Relaxation rate of a kinetically constrained three-state chain

In equilibrium the sites of an infinite chain independently hold 0, 1 or 2, with probabilities 1/3, 1/3 and 1/3. Site i is redrawn at rate 1 in the surroundings 1·1, 2·1 and at rate 2 in the surroundings 0·1, 0·2, 1·0, 2·2 (the dot is site i), and is frozen otherwise. Bound the generator's gap Δ.

All bounds are rounded outwards (lower ones down, upper ones up). The percentage width comes from the printed bounds.

Minus the generator is H = Σhᵢ, where hᵢ = g(1 − average over site i), and the rate g depends on the context, which is written with a dot for that site. A site with 1 on its right is always mobile, so that string can spread to free any site, and only constants are invariant.

On 2 free sites (in parentheses) between fixed ones, the slowest blocks of H are
0(01,02,10,11,12,21,22)0: [[4,0,0,−2,0,−2,0], [0,4,0,0,−2,0,−2], [0,0,4,−2,−2,0,0], [−2,0,−2,8,−2,−2,0], [0,−2,−2,−2,8,0,−2], [−2,0,0,−2,0,4,0], [0,−2,0,0,−2,0,4]]/3, characteristic polynomial x(x − 2)²(3x² − 12x + 4)(9x² − 36x + 28), eigenvalues 0, (6 − 2√6)/3, (6 − 2√2)/3, 2 (×2), (6 + 2√2)/3, …
1(00,01,10,11,12,20,21)0 (and 1 more with this spectrum): [[4,0,−2,0,0,−2,0], [0,2,0,−1,0,0,−1], [−2,0,8,−2,−2,−2,0], [0,−1,−2,6,−2,0,−1], [0,0,−2,−2,4,0,0], [−2,0,−2,0,0,4,0], [0,−1,0,−1,0,0,2]]/3, characteristic polynomial x(x − 1)(x − 2)(27x⁴ − 189x³ + 414x² − 300x + 56), eigenvalues 0, 0.284, 0.880, 1, 2, …

Upper bounds. A test function Σₓe^(ikx)uₓ gives Δ ≤ f/S, its Dirichlet form over its variance, per site. Below, [w] is 1 where the string w occurs and 0 elsewhere. For u = [000] at k = 0, f sums probability × rate × |change|² over one direction of each move that contributes: 00(1→0)1 1/81 × 2/3 × 1; 00(1→0)2 1/81 × 2/3 × 1; 00(2→0)1 1/81 × 2/3 × 1; 00(2→0)2 1/81 × 2/3 × 1; 1(1→0)00 1/81 × 2/3 × 1; 1(2→0)00 1/81 × 2/3 × 1. S is the Fourier sum of the covariances at all distances. The best few distinct bounds from each length of string, with k the best multiple of π/2 or π/3 for each u:
u | mean | covariance at distance 0, 1, … | k | S | f | Δ ≤
[0] | 1/3 | 2/9 | 0 | 2/9 | 20/81 | 10/9
[00] | 1/9 | 8/81, 2/81 | 0 | 4/27 | 4/27 | 1
[12] | 1/9 | 8/81, −1/81 | π | 10/81 | 14/81 | 7/5
[000] | 1/27 | 26/729, 8/729, 2/729 | 0 | 46/729 | 4/81 | 18/23
[102] | 1/27 | 26/729, −1/729, −1/729 | π/2 | 28/729 | 4/81 | 9/7
Optimizing u on 1, 2, 3, 4, 5 sites (2, 6, 18, 54, 162 parameters, 0.09 s) gives Δ ≤ 10/9, 0.723, 0.501, 0.439, 0.396 at k = 0.

Lower bounds. Let εₘ be the least nonzero level of m consecutive terms with the worst fixed boundary. Terms more than 1 apart commute, so their products are ≥ 0, and ‖h‖ ≤ 2. Squaring the block and adding its translates, as Knabe did, then gives Δ ≥ (mεₘ − 2)/(m − 1), which no length below makes positive. More flexibly, a semidefinite program makes Σᵢⱼhᵢhⱼ/(m − |i − j|) − γΣhᵢ/m + Y⊗1 − 1⊗Y ≥ 0 on the block, where Y acts on the excited states of m − 1 terms, within each class of strings that they connect. Over all translates Y cancels and only distant products are missing, so H² ≥ γH and Δ ≥ γ.
m | largest matrix | εₘ ≥ | that boundary | unknowns in Y | γ | seconds
2 | 9 | 0.2843 | 1…0 | 18 | fails (≈ −0.52) | 0.02
3 | 27 | 0.1625 | 1…0 | 255 | fails (≈ −0.045) | 0.07
4 | 81 | 0.1158 | 1…0 | 2934 | 0.0379 | 5
5 | 243 | 0.0921 | 2…0 | – | not run | 0.2

What mattered at m = 4. Each version of that inequality is limited by a worst block state (uncertified), whose products at distance 0, 1, … add up to about the best γ, in units of its energy. With Y = 0 it has 13, 39, 35, 13% of its energy on successive terms, whereas Y forces equal shares.
version | % of its energy in the leading contexts | products by distance | γ
Y = 0 | 1·0: 60, 0·2: 13, 0·1: 11, 2·2: 8, the rest: 8 | 1.923, −2.491, 0.173, 0.003 | none
no products beyond distance 1 | 1·0: 74, 1·1: 7, 0·1: 7, 2·1: 5, the rest: 7 | 1.877, −2.200 | none
full | 1·0: 79, 1·1: 7, 0·1: 5, 2·1: 4, the rest: 5 | 1.8913, −2.1072, 0.2431, 0.0107 | 0.0379

So 0.0379 ≤ Δ ≤ 0.396, a width of 90% of the upper bound.